Extinction rate of a population with splitting and pair reproduction

Each site of an infinite chain is empty (0) or holds a particle (1). Strings of adjacent sites change as follows:
1 → 0 at rate 1
010 → 101 at rate 0.5
110 → 111 and 011 → 111 at rate 0.25 each
Bound the gap α above the empty state: the supremum of the rates at which the mean particle number decays exponentially from every finite start.

Bounds are rounded outwards (lower ones down, upper ones up). Percentages come from the printed bounds.

Let [w] count the occurrences of a pattern w, with * for any site, and let a prime denote the expected rate of change. Empty sites can be eliminated, as in [10] = [1] − [11]. Then
[1]′ = −0.5[1] − 0.5[11]
[11]′ = −1.5[11] + [1*1] − 1.5[111] − 0.25[1*11] − 0.25[11*1] + 0.5[1111]
[1*1]′ = 0.5[1] − 0.5[11] − 3[1*1] + [111] + [1**1] − [1111] − 0.25[1**11] + 0.25[1*111] − 0.25[11**1] + 0.25[111*1]
[111]′ = 0.5[11] − 3.5[111] + 0.75[1*11] + 0.75[11*1] − 1.5[1111] − 0.5[11*11] + 0.5[11111]

Lower bounds. These equations need not close. It is enough to find a combination F, at least a multiple of the particle number, with F′ ≤ −γF in every finite configuration; then α ≥ γ.
- F = [1] has F′ = −0.5[1] − 0.5[11]. On the configurations 1, 11, 101, 111, 1001, 1011, 1101, 1111, −F′/F is 0.50, 0.75, 0.50, 0.83, 0.50, 0.67, 0.67, 0.88. In general −F′ − 0.5F = 0.5[11] ≥ 0, so α ≥ 0.5.
- F = 30[1] − 10[11] − 4[1*1] + 3[111] = 19[1] + 7[01] + 4[001] + [011] has F′ = −17[1] + 3.5[11] + 2[1*1] + 0.5[111] − 4[1**1] + 4.75[1*11] + 4.75[11*1] − 5.5[1111] + [1**11] − [1*111] + [11**1] − 1.5[11*11] − [111*1] + 1.5[11111]. On the configurations 1, 11, 101, 111, 1001, 1011, 1101, 1111, −F′/F is 0.57, 0.61, 0.57, 0.60, 0.63, 0.59, 0.59, 0.60. In general −F′ − 0.56F = 0.2[1] + 0.16[11] + 0.18[011] + 0.25[0011] + 0.24[0101] + 3[1001] + 0.51[1100] + [00011] + [01001] + 0.5[01011] ≥ 0, so α ≥ 0.56.

Upper bounds. Ending the process once its particles span more than 3 sites only speeds the decay. The shapes 1, 11, 101, 111 then have the generator G = [[−1.5,0,0.5,0], [2,−2.5,0,0.5], [2,0,−3,0], [0,2,1,−3.5]]. The vector f = (2, 4, 2, 4) has −Gf = (2, 4, 2, 4) ≤ 1.00f, so α ≤ 1.00. Widths 2, 4, 6, 9, 12 with f optimized give 1.50, 0.743, 0.613, 0.5838, 0.58069 (the last in 4 s).

An F with F′ ≥ −γF likewise gives α ≤ γ. Linear programs over the patterns up to each length, verified in integers, give:
length | α ≥ | α ≤ | seconds
1 | 0.500 | 1.00 | 0.2
2 | 0.500 | 0.720 | 0.2
3 | 0.569 | 0.641 | 0.2
4 | 0.5777 | 0.606 | 0.3
5 | 0.58000 | 0.592 | 0.4
6 | 0.58026 | 0.5855 | 0.7
8 | 0.58032 | 0.5815 | 14

So 0.58032 ≤ α ≤ 0.58069, a width of 0.064% of the upper bound. Counts of single sites reach 86% of the upper bound.